Ground-state bootstrap of two coupled Kerr oscillators and one linear mode with one-photon driving

Bosonic modes a, b and c have, with no cut-off on the number of quanta,
  H = a†²a² + b†²b² + 4c†c − (c† + c) + 0.25(a†b† + ab) + 0.25(b†c† + bc) + 0.25(a†c† + ac).
Bound its lowest eigenvalue E₀ on both sides.

Bounds, including derived ones, are rounded outwards (lower ones down, upper ones up). Widths and growth factors come from the printed numbers, and keep two significant digits.

Means are taken in a ground state, averaged over (a, b) → (b, a) and complex conjugation, so they are real. The equations of motion are
  [a, H] = 2a†a² + 0.25b† + 0.25c†
  [b, H] = 2b†b² + 0.25a† + 0.25c†
  [c, H] = 0.25a† + 0.25b† + 4c − 1
Stationarity, ⟨[O, H]⟩ = 0, gives
  O = a: 2⟨a†a²⟩ + 0.25⟨b⟩ + 0.25⟨c⟩ = 0
  O = c: 0.25⟨a⟩ + 0.25⟨b⟩ + 4⟨c⟩ − 1 = 0
  O = a²: 4⟨a†a³⟩ + 2⟨a²⟩ + 0.5⟨b†a⟩ + 0.5⟨c†a⟩ = 0
  O = ab: 2⟨a†a²b⟩ + 2⟨b†ab²⟩ + 0.25⟨a†a⟩ + 0.25⟨c†a⟩ + 0.25⟨b†b⟩ + 0.25⟨c†b⟩ + 0.25 = 0
  O = c²: 0.5⟨c†a⟩ + 0.5⟨c†b⟩ + 8⟨c²⟩ − 2⟨c⟩ = 0
No operator lowers the ground energy, so ⟨O†[H, O]⟩ ≥ 0:
  O = a: −2⟨a†²a²⟩ − 0.25⟨ab⟩ − 0.25⟨ac⟩ ≥ 0
  O = a†: 2⟨a†²a²⟩ + 4⟨a†a⟩ + 0.25⟨ab⟩ + 0.25⟨ac⟩ ≥ 0
  O = c: −0.25⟨ac⟩ − 0.25⟨bc⟩ − 4⟨c†c⟩ + ⟨c⟩ ≥ 0
  O = c†: 0.25⟨ac⟩ + 0.25⟨bc⟩ + 4⟨c†c⟩ − ⟨c⟩ + 4 ≥ 0
  O = a†a: −0.25⟨ab⟩ − 0.25⟨ac⟩ ≥ 0
  O = a†b: 2⟨a†²b†a²b⟩ − 2⟨a†b†²ab²⟩ − 0.25⟨a†a²b⟩ + 4⟨a†b†ab⟩ − 0.25⟨a†abc⟩ + 0.25⟨b†ab²⟩ + 0.25⟨b†abc⟩ − 2⟨b†²b²⟩ − 0.5⟨ab⟩ − 0.25⟨bc⟩ ≥ 0

By themselves, squares O†O with O above weight 2 add nothing, since their leading terms can't cancel. They count in the rows that impose both ⟨O†O⟩ ≥ 0 and ⟨O†[H, O]⟩ ≥ 0. The weights are 1 for a and b and 2 for c. The table has the least and greatest ⟨H⟩ that the constraints allow, for all O up to a weight, from exactly checked semidefinite duals. The width between them is relative to 0.268, the best upper bound's gain over the best coherent state, whose energy is about −0.305.

constraints | free moments | lower | upper | width | seconds
squares only | 32 | −0.591 | none | — | 0.06
both, weight 2 | 42 | −0.591 | −0.320 | 1.0 | 0.1
both, weight 3 | 146 | −0.573012 | −0.452 | 0.45 | 3
both, weight 4 | 363 | −0.572970340 | −0.572887 | 3.1×10⁻⁴ | 67

A trial state with 18 oscillator states a mode gives E₀ ≤ −0.572970329. With constraints left out at weight 3, each bound's distance from the opposite end of the best interval, [−0.572970340, −0.572970329], grows by the factor in brackets:

restriction | lower | upper
O above weight 2 only annihilates | −0.590 (×410) | −0.347 (×1.9)
O above weight 2 has at most one creation operator | −0.57383 (×21) | −0.389 (×1.5)
no O above weight 2 mixes modes | −0.5816 (×210) | −0.365 (×1.7)
⟨O†[H, O]⟩ ≥ 0 only to weight 2, stationarity kept | −0.5779 (×120) | −0.382 (×1.6)
⟨O†O⟩ only to weight 2 | −0.586 (×310) | −0.398 (×1.4)

With ⟨H⟩ at most the trial state's energy, the constraints bound other means, beside uncertified values.

mean of | certified at weight 3 | an optimum with squares only
a†a | [0.5826, 0.5889] | 0.60
c†c | [0.07198, 0.07202] | 0.080
a†²a² | [0.02176, 0.02185] | 0.018
a† + a | [−0.05377, −0.05305] | −0.15
a†² + a² | [−0.0207, −0.0191] | −0.025
a†b + b†a | [0.0367, 0.0400] | 0.11
a†b† + ab | [−1.25446, −1.25361] | −1.22
a†b†ab | [0.5992, 0.6057] | 0.61

The best coherent state, rounded to a = −0.1 − 0.4i, b = −0.1 − 0.4i and c = 0.3, gives E₀ ≤ −0.287. On the Fock states |0, 0, 0⟩, |0, 0, 1⟩, |1, 1, 0⟩, |1, 1, 1⟩, |2, 2, 0⟩,
  H = [0, −1, 0.25, 0, 0; −1, 4, 0, 0.25, 0; 0.25, 0, 0, −1, 0.5; 0, 0.25, −1, 4, 0; 0, 0, 0.5, 0, 4],
and the vector (−0.9, −0.21, 1, 0.23, −0.11) gives E₀ ≤ −0.513. The ratio ⟨a†²a²⟩/⟨a†a⟩² is in [0.0627, 0.0644], so the number distribution is narrower than Poisson's. The covariance of a†a and b†b is positive, in [0.252, 0.267].